A lower bound worked in full for ClBF⁺, (4e, 4o)

The model geometry is linear, with these bond lengths in Å: B–F 1.23; B–Cl 1.61. H is the Coulomb Hamiltonian of 4 electrons in the 4 natural orbitals of a ¹A₁ CASSCF/cc-pVDZ solution, with 13 inner orbitals (9 a₁, 2 b₁, 2 b₂) kept full.

Orbitals (C2v labels; outer means beyond the valence shells):
1 (b₁), 2 (b₂): F 2pπ
3 (b₁), 4 (b₂): partly outer F pπ

With E_pq = Σ_σ a†_pσ a_qσ, and leaving out the constant energy of the nuclei and inner orbitals, H = Σ h_pq E_pq + ½ Σ (pq|rs)(E_pq E_rs − δ_qr E_ps). The integrals below, rounded to whole millihartrees (mEh), define this finite model, whose lower bounds say nothing about the continuum. Those not related to them by permutation symmetry are zero.
h₁₁ = −3329, h₂₂ = −3329, h₃₃ = −1841, h₄₄ = −1841, h₁₃ = 668, h₂₄ = 668
(11|11) = 830, (22|22) = 830, (33|33) = 602, (44|44) = 602, (11|22) = 752, (11|33) = 675, (11|44) = 623, (22|33) = 623, (22|44) = 675, (33|44) = 554
(12|12) = 39, (13|13) = 183, (14|14) = 18, (23|23) = 18, (24|24) = 183, (34|34) = 24
(11|13) = −244, (11|24) = −215, (12|14) = −15, (12|23) = −15, (12|34) = 26, (13|22) = −215, (13|24) = 147, (13|33) = −164, (13|44) = −150, (14|23) = 18, (14|34) = −7, (22|24) = −244, (23|34) = −7, (24|33) = −150, (24|44) = −164

Enclose its lowest singlet energy E by a trial state and a certificate short enough to check.

Energy bounds are rounded outwards (lower ones down, upper ones up), and floors on eigenvalues and the certificate's constant are rounded down. Gaps come from the printed energies.

The determinant Φ with occupations |2200⟩ has E₀ = 2h₁₁ + 2h₂₂ + (11|11) + (22|22) + 4(11|22) − 2(12|12) = −8726. These orthogonal functions have its spin:
E₃₁E₄₂Φ, with squared norm 4 and coupling to Φ 4(13|24) − 2(14|23) = 552
E₃₁²Φ/2, with coupling to Φ (13|13) = 183, lies −2h₁₁ + 2h₃₃ − (11|11) + (33|33) − 4(11|22) + 4(22|33) + 2(12|12) − 2(23|23) = 2274 above it
E₄₂²Φ/2, with coupling to Φ (24|24) = 183
On Φ and these, H − E₀ has the lower triangle [0; 552, 10418; 183, 536, 2274; 183, 536, 0, 2274]. The coefficients 1, −0.05, −0.07, −0.07 give E ≤ −8726 − 50.6058/1.0198 ≤ −8775.62. Full CI, which is numerically exact, gives E ≤ −8777.748, so the correlation energy E₀ − E is 51.748 mEh.

On 4 electrons, H is a sum over pairs of K = (h + h′)/3 + v, where h and h′ act on the pair's two electrons and v is their repulsion. A singlet has on average 3 singlet and 3 triplet pairs. Each costs at least K's lowest eigenvalue for its spin (the D condition). The normalized pair 11 has 2×(−3329)/3 + 830 = −1389.3, and 12 has (−3329 − 3329)/3 + 752 ± 39. Here are K's blocks, as rounded lower triangles, each with a floor on its eigenvalues that was proved by exact elimination.
Singlet 11, 13, 22, 24, 33, 44: [−1389.3; −30.2, −865.3; 39.0, −21.2, −1389.3; −21.2, 44.0, −30.2, −865.3; 183.0, 83.0, 18.0, −9.9, −625.3; 18.0, −9.9, 183.0, 83.0, 24.0, −625.3] ≥ −1463.3
Singlet 12, 14, 23, 34: [−1428.3; −7.3, −1082.3; −7.3, 173.0, −1082.3; 165.0, 65.7, 65.7, −649.3] ≥ −1463.4
Triplet 12, 14, 23, 34: [−1506.3; 22.7, −1118.3; −22.7, −121.0, −1118.3; 129.0, 79.7, −79.7, −697.3] ≥ −1526.9
Triplet 13, 24: [−1231.3; 8.0, −1231.3] ≥ −1239.4
So E ≥ −3×1463.4 − 3×1526.9 = −8970.9, a gap of 373% of the correlation energy.

Holes give the Q condition. The full shell has the Fock elements F₁₁ = −3329 + 830 + 2×752 − 39 + 2×675 − 183 + 2×623 − 18 = 1361, F₂₂ = −3329 + 830 + 2×752 − 39 + 2×623 − 18 + 2×675 − 183 = 1361, F₃₃ = −1841 + 602 + 2×675 − 183 + 2×623 − 18 + 2×554 − 24 = 2240, F₄₄ = −1841 + 602 + 2×623 − 18 + 2×675 − 183 + 2×554 − 24 = 2240, F₁₃ = −448 and F₂₄ = −448, and the energy tr(h + F) = −3138. Its 4 holes have −F for h and the same repulsion, and form 3 singlet and 3 triplet pairs.
Singlet 11, 13, 22, 24, 33, 44: [−77.3; −133.9, −342.3; 39.0, −21.2, −77.3; −21.2, 44.0, −133.9, −342.3; 183.0, −20.7, 18.0, −9.9, −891.3; 18.0, −9.9, 183.0, −20.7, 24.0, −891.3] ≥ −948.3
Singlet 12, 14, 23, 34: [−116.3; −80.7, −559.3; −80.7, 173.0, −559.3; 165.0, −7.7, −7.7, −915.3] ≥ −948.4
Triplet 12, 14, 23, 34: [−194.3; −50.7, −595.3; 50.7, −121.0, −595.3; 129.0, 6.3, −6.3, −963.3] ≥ −985.3
Triplet 13, 24: [−708.3; 8.0, −708.3] ≥ −716.4
So E ≥ −3138 − 3×948.4 − 3×985.3 = −8939.1, a gap of 312%.

Subtracting squares first does better. Let γ_pq = ⟨E_pq⟩ and Γ_pq,rs = Σ_στ ⟨a†_pσ a†_qτ a_sτ a_rσ⟩ = Γ_qp,sr = Γ_rs,pq in a real state, so that ⟨H⟩ = Σ h_pq γ_pq + ½ Σ (pr|qs) Γ_pq,rs. ‖B‖² is ⟨B†B⟩ summed over any spin components, P†_pq = a†_p↑a†_q↓ + a†_q↑a†_p↓ (one term if p = q), and σ_pq = a†_p σ a_q with Pauli's matrices.
s₁ = ‖E₁₃ + 0.42E₂₄ + 0.13E₄₂ + 0.12E₃₁‖² = 0.0144γ₁₁ + 0.0169γ₂₂ + γ₃₃ + 0.1764γ₄₄ + 1.0144Γ₁₃,₃₁ + 0.1933Γ₂₄,₄₂ + 0.24Γ₁₁,₃₃ + 0.3608Γ₁₂,₃₄ + 0.8712Γ₁₄,₃₂ + 0.1092Γ₂₂,₄₄
s₂ = ‖P†₁₁ + 0.58P†₂₂ + 0.09P†₃₃ + 0.06P†₄₄‖² = 1.3481 − γ₁₁ − 0.3364γ₂₂ − 0.0081γ₃₃ − 0.0036γ₄₄ + 0.5Γ₁₁,₁₁ + 0.1682Γ₂₂,₂₂ + 0.00405Γ₃₃,₃₃ + 0.0018Γ₄₄,₄₄ + 0.58Γ₁₁,₂₂ + 0.09Γ₁₁,₃₃ + 0.06Γ₁₁,₄₄ + 0.0522Γ₂₂,₃₃ + 0.0348Γ₂₂,₄₄ + 0.0054Γ₃₃,₄₄
s₃ = ‖σ₁₁ + 0.86σ₁₃‖² = 3γ₁₁ + 2.2188γ₃₃ + 5.16γ₁₃ − 3Γ₁₁,₁₁ − 1.4792Γ₁₃,₁₃ − 0.7396Γ₁₃,₃₁ − 5.16Γ₁₁,₁₃
s₄ = ‖E₂₄ + 0.23E₃₃ + 0.09E₃₁ + 0.08E₄₂‖² = 0.0081γ₁₁ + 0.0064γ₂₂ + 0.0529γ₃₃ + γ₄₄ + 0.0414γ₁₃ + 0.0081Γ₁₃,₃₁ + 1.0064Γ₂₄,₄₂ + 0.0529Γ₃₃,₃₃ + 0.18Γ₁₂,₃₄ + 0.0414Γ₁₃,₃₃ + 0.0144Γ₁₄,₃₂ + 0.16Γ₂₂,₄₄ + 0.4968Γ₂₃,₄₃
s₅ = ‖E₁₄ + 0.74E₂₃ − 0.46E₃₄ − 0.41E₁₂‖² = 0.1681γ₂₂ + 0.5476γ₃₃ + 1.2116γ₄₄ − 0.82γ₂₄ + 0.1681Γ₁₂,₂₁ + Γ₁₄,₄₁ + 0.5476Γ₂₃,₃₂ + 0.2116Γ₃₄,₄₃ − 0.82Γ₁₂,₄₁ − 0.6068Γ₁₃,₂₂ + 1.48Γ₁₃,₄₂ + 0.3772Γ₁₄,₂₃ − 0.92Γ₁₄,₄₃ − 0.6808Γ₂₄,₃₃
s₆ = ‖P†₂₂ − 0.58P†₁₁ + 0.07P†₄₄ − 0.03P†₃₃‖² = 1.3422 − 0.3364γ₁₁ − γ₂₂ − 0.0009γ₃₃ − 0.0049γ₄₄ + 0.1682Γ₁₁,₁₁ + 0.5Γ₂₂,₂₂ + 0.00045Γ₃₃,₃₃ + 0.00245Γ₄₄,₄₄ − 0.58Γ₁₁,₂₂ + 0.0174Γ₁₁,₃₃ − 0.0406Γ₁₁,₄₄ − 0.03Γ₂₂,₃₃ + 0.07Γ₂₂,₄₄ − 0.0021Γ₃₃,₄₄
s₇ = ‖E₂₁ + 0.93E₄₃ − 0.19E₁₄‖² = γ₁₁ + 0.8649γ₃₃ + 0.0361γ₄₄ + Γ₁₂,₂₁ + 0.0361Γ₁₄,₄₁ + 0.8649Γ₃₄,₄₃ − 0.38Γ₁₁,₂₄ − 0.3534Γ₁₃,₄₄ + 1.86Γ₁₄,₂₃
s₈ = ‖P†₂₃ − 0.98P†₁₄ − 0.87P†₁₂ − 0.06P†₃₄‖² = 5.4418 − 1.7173γ₁₁ − 1.7569γ₂₂ − 1.0036γ₃₃ − 0.964γ₄₄ + 1.6224γ₁₃ − 1.5852γ₂₄ + 0.7569Γ₁₂,₁₂ + 0.7569Γ₁₂,₂₁ + 0.9604Γ₁₄,₁₄ + 0.9604Γ₁₄,₄₁ + Γ₂₃,₂₃ + Γ₂₃,₃₂ + 0.0036Γ₃₄,₃₄ + 0.0036Γ₃₄,₄₃ + 1.7052Γ₁₂,₁₄ − 1.74Γ₁₂,₂₃ − 1.74Γ₁₂,₃₂ + 0.1044Γ₁₂,₃₄ + 1.7052Γ₁₂,₄₁ + 0.1044Γ₁₂,₄₃ − 1.96Γ₁₄,₂₃ − 1.96Γ₁₄,₃₂ + 0.1176Γ₁₄,₃₄ + 0.1176Γ₁₄,₄₃ − 0.12Γ₂₃,₃₄ − 0.12Γ₂₃,₄₃
s₉ = ‖P†₁₂ + 0.56P†₂₃ − 0.33P†₁₄ + 0.09P†₃₄‖² = 2.8612 − 1.1089γ₁₁ − 1.3136γ₂₂ − 0.3217γ₃₃ − 0.117γ₄₄ − 1.0606γ₁₃ + 0.5592γ₂₄ + Γ₁₂,₁₂ + Γ₁₂,₂₁ + 0.1089Γ₁₄,₁₄ + 0.1089Γ₁₄,₄₁ + 0.3136Γ₂₃,₂₃ + 0.3136Γ₂₃,₃₂ + 0.0081Γ₃₄,₃₄ + 0.0081Γ₃₄,₄₃ − 0.66Γ₁₂,₁₄ + 1.12Γ₁₂,₂₃ + 1.12Γ₁₂,₃₂ + 0.18Γ₁₂,₃₄ − 0.66Γ₁₂,₄₁ + 0.18Γ₁₂,₄₃ − 0.3696Γ₁₄,₂₃ − 0.3696Γ₁₄,₃₂ − 0.0594Γ₁₄,₃₄ − 0.0594Γ₁₄,₄₃ + 0.1008Γ₂₃,₃₄ + 0.1008Γ₂₃,₄₃
s₁₀ = ‖E₂₃ − 0.5E₁₄ + 0.32E₃₄ + 0.21E₁₂‖² = 0.0441γ₂₂ + γ₃₃ + 0.3524γ₄₄ − 0.21γ₂₄ + 0.0441Γ₁₂,₂₁ + 0.25Γ₁₄,₄₁ + Γ₂₃,₃₂ + 0.1024Γ₃₄,₄₃ − 0.21Γ₁₂,₄₁ + 0.42Γ₁₃,₂₂ − Γ₁₃,₄₂ + 0.1344Γ₁₄,₂₃ − 0.32Γ₁₄,₄₃ + 0.64Γ₂₄,₃₃

In ⟨H⟩ − 511s₁ − 372.1s₂ − 17.8s₃ − 403s₄ − 102s₅ − 306.6s₆ − 87.9s₇ − 66s₈ − 77s₉ − 69s₁₀, these coefficients change:
constant: −1.3481×372.1 − 1.3422×306.6 − 5.4418×66 − 2.8612×77 ≥ −1492.62
γ₁₁: −3329 − 0.0144×511 + 372.1 − 3×17.8 − 0.0081×403 + 0.3364×306.6 − 87.9 + 1.7173×66 + 1.1089×77 ≈ −2806.96
γ₂₂: −3329 − 0.0169×511 + 0.3364×372.1 − 0.0064×403 − 0.1681×102 + 306.6 + 1.7569×66 + 1.3136×77 − 0.0441×69 ≈ −2711.53
γ₃₃: −1841 − 511 + 0.0081×372.1 − 2.2188×17.8 − 0.0529×403 − 0.5476×102 + 0.0009×306.6 − 0.8649×87.9 + 1.0036×66 + 0.3217×77 − 69 ≈ −2519.39
γ₄₄: −1841 − 0.1764×511 + 0.0036×372.1 − 403 − 1.2116×102 + 0.0049×306.6 − 0.0361×87.9 + 0.964×66 + 0.117×77 − 0.3524×69 ≈ −2409.74
γ₁₃: 1336 − 5.16×17.8 − 0.0414×403 − 1.6224×66 + 1.0606×77 ≈ 1202.06
γ₂₄: 1336 + 0.82×102 + 1.5852×66 − 0.5592×77 + 0.21×69 ≈ 1495.69
Γ₁₁,₁₁: 415 − 0.5×372.1 + 3×17.8 − 0.1682×306.6 ≈ 230.78
Γ₁₂,₁₂: 752 − 0.7569×66 − 77 ≈ 625.04
Γ₁₂,₂₁: 39 − 0.1681×102 − 87.9 − 0.7569×66 − 77 − 0.0441×69 ≈ −196.04
Γ₁₃,₁₃: 675 + 1.4792×17.8 ≈ 701.33
Γ₁₃,₃₁: 183 − 1.0144×511 + 0.7396×17.8 − 0.0081×403 ≈ −325.46
Γ₁₄,₁₄: 623 − 0.9604×66 − 0.1089×77 ≈ 551.23
Γ₁₄,₄₁: 18 − 102 − 0.0361×87.9 − 0.9604×66 − 0.1089×77 − 0.25×69 ≈ −176.19
Γ₂₂,₂₂: 415 − 0.1682×372.1 − 0.5×306.6 ≈ 199.11
Γ₂₃,₂₃: 623 − 66 − 0.3136×77 ≈ 532.85
Γ₂₃,₃₂: 18 − 0.5476×102 − 66 − 0.3136×77 − 69 ≈ −197
Γ₂₄,₄₂: 183 − 0.1933×511 − 1.0064×403 ≈ −321.36
Γ₃₃,₃₃: 301 − 0.00405×372.1 − 0.0529×403 − 0.00045×306.6 ≈ 278.04
Γ₃₄,₃₄: 554 − 0.0036×66 − 0.0081×77 ≈ 553.14
Γ₃₄,₄₃: 24 − 0.2116×102 − 0.8649×87.9 − 0.0036×66 − 0.0081×77 − 0.1024×69 ≈ −81.53
Γ₄₄,₄₄: 301 − 0.0018×372.1 − 0.00245×306.6 ≈ 299.58
Γ₁₁,₁₃: −488 + 5.16×17.8 ≈ −396.15
Γ₁₁,₂₂: 39 − 0.58×372.1 + 0.58×306.6 = 1.01
Γ₁₁,₂₄: −30 + 0.38×87.9 ≈ 3.4
Γ₁₁,₃₃: 183 − 0.24×511 − 0.09×372.1 − 0.0174×306.6 ≈ 21.54
Γ₁₁,₄₄: 18 − 0.06×372.1 + 0.0406×306.6 ≈ 8.12
Γ₁₂,₁₄: −430 − 1.7052×66 + 0.66×77 ≈ −491.72
Γ₁₂,₂₃: −30 + 1.74×66 − 1.12×77 = −1.4
Γ₁₂,₃₂: −430 + 1.74×66 − 1.12×77 = −401.4
Γ₁₂,₃₄: 294 − 0.3608×511 − 0.18×403 − 0.1044×66 − 0.18×77 ≈ 16.34
Γ₁₂,₄₁: −30 + 0.82×102 − 1.7052×66 + 0.66×77 + 0.21×69 ≈ 6.41
Γ₁₂,₄₃: 36 − 0.1044×66 − 0.18×77 ≈ 15.25
Γ₁₃,₂₂: −30 + 0.6068×102 − 0.42×69 ≈ 2.91
Γ₁₃,₃₃: −328 − 0.0414×403 ≈ −344.68
Γ₁₃,₄₂: 36 − 1.48×102 + 69 = −45.96
Γ₁₃,₄₄: −14 + 0.3534×87.9 ≈ 17.06
Γ₁₄,₂₃: 52 − 0.3772×102 − 1.86×87.9 + 1.96×66 + 0.3696×77 − 0.1344×69 ≈ −1.42
Γ₁₄,₃₂: 294 − 0.8712×511 − 0.0144×403 + 1.96×66 + 0.3696×77 ≈ 0.83
Γ₁₄,₃₄: −300 − 0.1176×66 + 0.0594×77 ≈ −303.19
Γ₁₄,₄₃: −14 + 0.92×102 − 0.1176×66 + 0.0594×77 + 0.32×69 ≈ 98.73
Γ₂₂,₃₃: 18 − 0.0522×372.1 + 0.03×306.6 ≈ 7.77
Γ₂₂,₄₄: 183 − 0.1092×511 − 0.0348×372.1 − 0.16×403 − 0.07×306.6 ≈ 28.31
Γ₂₃,₃₄: −14 + 0.12×66 − 0.1008×77 ≈ −13.84
Γ₂₃,₄₃: −300 − 0.4968×403 + 0.12×66 − 0.1008×77 ≈ −500.05
Γ₂₄,₃₃: −14 + 0.6808×102 − 0.64×69 ≈ 11.28
Γ₃₃,₄₄: 24 − 0.0054×372.1 + 0.0021×306.6 ≈ 22.63
Sharing each, unrounded, among its equal moments gives new integrals, and a new K.
Singlet 11, 13, 22, 24, 33, 44: [−1409.74; 3.21, −1399.58; 1.01, 2.06, −1409.46; 2.41, 3.02, 7.47, −1353.44; 21.54, 39.60, 7.77, 7.98, −1123.52; 8.12, 12.07, 28.31, 120.61, 22.63, −1007.33] ≥ −1411.65
Singlet 12, 14, 23, 34: [−1410.49; 6.62, −1363.86; −1.06, −0.30, −1407.79; 15.80, 98.11, −7.66, −1171.44] ≥ −1411.69
Triplet 12, 14, 23, 34: [−1018.41; 0.22, −1011.47; −0.34, −1.13, −1013.79; 0.55, −0.62, −6.18, −1008.37] ≥ −1018.46
Triplet 13, 24: [−748.66; 48.98, −710.73] ≥ −782.23
So E ≥ −1492.62 − 3×1411.69 − 3×1018.46 = −8783.07, a gap of 10%, and with the short trial state −8783.07 ≤ E ≤ −8775.62.

What each square buys, with the weights optimized afresh each time:
square | E ≥ with those up to it | E ≥ with all but it
s₁ | −8910.1 | −8891.2
s₂ | −8872.4 | −8898.9
s₃ | −8857.2 | −8852.4
s₄ | −8850.0 | −8811.6
s₅ | −8848.8 | −8824.3
s₆ | −8846.8 | −8848.8
s₇ | −8807.7 | −8818.2
s₈ | −8802.4 | −8807.7
s₉ | −8793.5 | −8799.8
s₁₀ | −8782.5 | −8793.5

A semidefinite program over all squares of aa, a†a† and a†a (DQG) certifies −8778.333 (a gap of 1.1%, in 0.07 s). Adding T1 and T2′, the sums of two squares of cubic operators whose three-electron terms cancel, gives −8777.867 (a gap of 0.23%, in 0.2 s).